A sum of squares for the transverse-field Ising model on two tetrahedra that share a corner

Each site has a spin ½ with Pauli matrices X, Y, Z, and a string is a product of these. Enclose the lowest eigenvalue E₀ of
  (a) H = Z₁Z₂ + Z₁Z₃ + Z₁Z₄ + Z₂Z₃ + Z₂Z₄ + Z₃Z₄ + Z₄Z₅ + Z₄Z₆ + Z₄Z₇ + Z₅Z₆ + Z₅Z₇ + Z₆Z₇ − X₁ − X₂ − X₃ − 5X₄ − X₅ − X₆ − X₇
  (b) H = Z₁Z₂ + Z₁Z₃ − 3Z₁Z₄ + Z₂Z₃ − 3Z₂Z₄ − 3Z₃Z₄ − 3Z₄Z₅ − 3Z₄Z₆ − 3Z₄Z₇ + Z₅Z₆ + Z₅Z₇ + Z₆Z₇ − 2X₁ − 2X₂ − 2X₃ − X₄ − 2X₅ − 2X₆ − 2X₇

Bounds are rounded outwards (lower ones down, upper ones up). Unless stated otherwise, percentages come from the rounded numbers as printed.

(a) Giving each term its own lowest eigenvalue, E₀ ≥ −23. The aim is to write the energy as a constant plus squares A†A, whose means cannot be negative. H is unchanged by the site permutations (1 5 2 6 3 7) and (1 2). Average the ground state over the group that these generate, and write ≃ between operators that then have equal means. Then H ≃ 6Z₁Z₂ + 6Z₁Z₄ − 6X₁ − 5X₄. In A†A, two strings with real coefficients leave a cross term only if they commute, and a relative factor i reverses that. Take
  A₁ = 2Z₁ + 2Z₂ + 2Z₃ + 10Z₄ − 10iY₄ − iY₅ + 2iY₆ + 2iY₇
    A₁†A₁ = 221 + 8Z₁Z₂ + 8Z₁Z₃ + 40Z₁Z₄ + 8Z₂Z₃ + 40Z₂Z₄ + 40Z₃Z₄ − 200X₄ + 20Y₄Y₅ − 40Y₄Y₆ − 40Y₄Y₇ − 4Y₅Y₆ − 4Y₅Y₇ + 8Y₆Y₇ ≃ 221 + 24Z₁Z₂ + 120Z₁Z₄ − 200X₄ − 60Y₁Y₄
  A₂ = 2Z₁ + 6Z₂ + 2Z₃ + 2Z₄ − 5iY₂ − iY₄
    A₂†A₂ = 74 + 24Z₁Z₂ + 8Z₁Z₃ + 8Z₁Z₄ + 24Z₂Z₃ + 24Z₂Z₄ − 60X₂ + 8Z₃Z₄ − 4X₄ + 10Y₂Y₄ ≃ 74 + 56Z₁Z₂ + 40Z₁Z₄ − 60X₁ − 4X₄ + 10Y₁Y₄
Let W = A₁†A₁ + 6A₂†A₂, and compare it with the energy term by term:
operator | coefficient in W | in 60H
Z₁Z₂ | 24 + 6·56 = 360 | 360
Z₁Z₄ | 120 + 6·40 = 360 | 360
X₁ | 6·(−60) = −360 | −360
X₄ | −200 + 6·(−4) = −224 | −300
Y₁Y₄ | −60 + 6·10 = 0 | 0
1 | 221 + 6·74 = 665 | 0
So 60H ≃ W − 665 − 76X₄. As ⟨W⟩ ≥ 0 and no string's mean exceeds 1 in size, E₀ ≥ (−665 − 76)/60 = −12.35.

For an upper bound, start from the state with X₁ = X₂ = X₃ = X₄ = X₅ = X₆ = X₇ = 1. With c = cos θ and s = sin θ, U = exp(iθG/2) has U†PU = cP + i·sPG if P anticommutes with G. Apply U in turn for
  G = Z₁Y₂, c₁ = 12/13, s₁ = −5/13
  G = Z₅Y₇, c₂ = 12/13, s₂ = −5/13
  G = Y₂Z₃, c₃ = 12/13, s₃ = −5/13
  G = Y₅Z₆, c₄ = 12/13, s₄ = −5/13
Only products of the fixed strings have nonzero means in the starting state, so ⟨Z₁Z₂⟩ = s₁c₃ = −60/169, ⟨Z₁Z₃⟩ = ⟨Z₁Z₄⟩ = ⟨Z₂Z₄⟩ = ⟨Z₃Z₄⟩ = ⟨Z₄Z₅⟩ = ⟨Z₄Z₆⟩ = ⟨Z₄Z₇⟩ = ⟨Z₆Z₇⟩ = 0, ⟨Z₂Z₃⟩ = c₁s₃ = −60/169, ⟨Z₅Z₆⟩ = c₂s₄ = −60/169, ⟨Z₅Z₇⟩ = s₂c₄ = −60/169, ⟨X₁⟩ = c₁ = 12/13, ⟨X₂⟩ = c₁c₃ = 144/169, ⟨X₃⟩ = c₃ = 12/13, ⟨X₄⟩ = 1, ⟨X₅⟩ = c₂c₄ = 144/169, ⟨X₆⟩ = c₄ = 12/13, ⟨X₇⟩ = c₂ = 12/13. This gives ⟨H⟩ = −60/169 − 60/169 − 60/169 − 60/169 − 12/13 − 144/169 − 12/13 − 5 − 144/169 − 12/13 − 12/13 = −1997/169 ≤ −11.8165.

Hence −12.35 ≤ E₀ ≤ −11.8165, a gap of 4.5% of the trial energy's depth below the spectrum's mean (at 0). Numerically (uncertified) E₀ ≈ −12.1649, so the upper bound has 65% of the slack. Of the unrounded lower bound's slack in the ground state, in shares rounded to add up, the squares in turn hold 46%, 30%, and the leftover terms 24%.

(b) Term by term, E₀ ≥ −37. Average as before. Then H ≃ 6Z₁Z₂ − 18Z₁Z₄ − 12X₁ − X₄. Take
  A₁ = 10 − X₄ − 11X₅ + iY₄Z₅ − 11iZ₄Y₅ + 3iY₅Z₆ + 2iY₅Z₇
    A₁†A₁ = 357 − 20X₄ − 220X₅ − 240Z₄Z₅ + 66Z₅Z₆ + 44Z₅Z₇ − 66Z₄Z₆ − 44Z₄Z₇ + 12Z₆Z₇ ≃ 357 − 20X₄ − 220X₁ − 350Z₁Z₄ + 122Z₁Z₂
Let W = A₁†A₁:
operator | in W | in 20H
Z₁Z₂ | 122 | 120
Z₁Z₄ | −350 | −360
X₁ | −220 | −240
X₄ | −20 | −20
1 | 357 | 0
So 20H ≃ W − 357 − 2Z₁Z₂ − 10Z₁Z₄ − 20X₁. Thus E₀ ≥ (−357 − 2 − 10 − 20)/20 = −19.45.

For an upper bound, take these blocks side by side (unnormalized, with Z = 1 on ↑):
  |↑↑⟩ + 3|↑↓⟩ + 3|↓↑⟩ + 6|↓↓⟩ on sites 1 and 2, with ⟨X₁⟩ = ⟨X₂⟩ = 42/55, ⟨Z₁⟩ = ⟨Z₂⟩ = −7/11, ⟨Z₁Z₂⟩ = 19/55
  |↑↓⟩ + 2|↓↓⟩ on sites 3 and 4, with ⟨X₃⟩ = 4/5, ⟨Z₃⟩ = −3/5, ⟨X₄⟩ = 0, ⟨Z₄⟩ = −1, ⟨Z₃Z₄⟩ = 3/5
  |↑↑⟩ + 3|↑↓⟩ + 3|↓↑⟩ + 6|↓↓⟩ on sites 5 and 7, with ⟨X₅⟩ = ⟨X₇⟩ = 42/55, ⟨Z₅⟩ = ⟨Z₇⟩ = −7/11, ⟨Z₅Z₇⟩ = 19/55
  |↑⟩ + 2|↓⟩ on site 6, with ⟨X₆⟩ = 4/5, ⟨Z₆⟩ = −3/5
A term's mean is the product of its parts' means in the blocks. This gives ⟨H⟩ = 19/55 + (−7/11)·(−3/5) − 3·(−7/11)·(−1) + (−7/11)·(−3/5) − 3·(−7/11)·(−1) − 3·(3/5) − 3·(−1)·(−7/11) − 3·(−1)·(−3/5) − 3·(−1)·(−7/11) + (−7/11)·(−3/5) + 19/55 + (−3/5)·(−7/11) − 2·(42/55) − 2·(42/55) − 2·(4/5) − 2·(42/55) − 2·(4/5) − 2·(42/55) = −1008/55 ≤ −18.3272.

Hence −19.45 ≤ E₀ ≤ −18.3272, a gap of 6.1% of the trial energy's depth below the spectrum's mean (at 0). Numerically E₀ ≈ −18.6500, so the lower bound has 71% of the slack.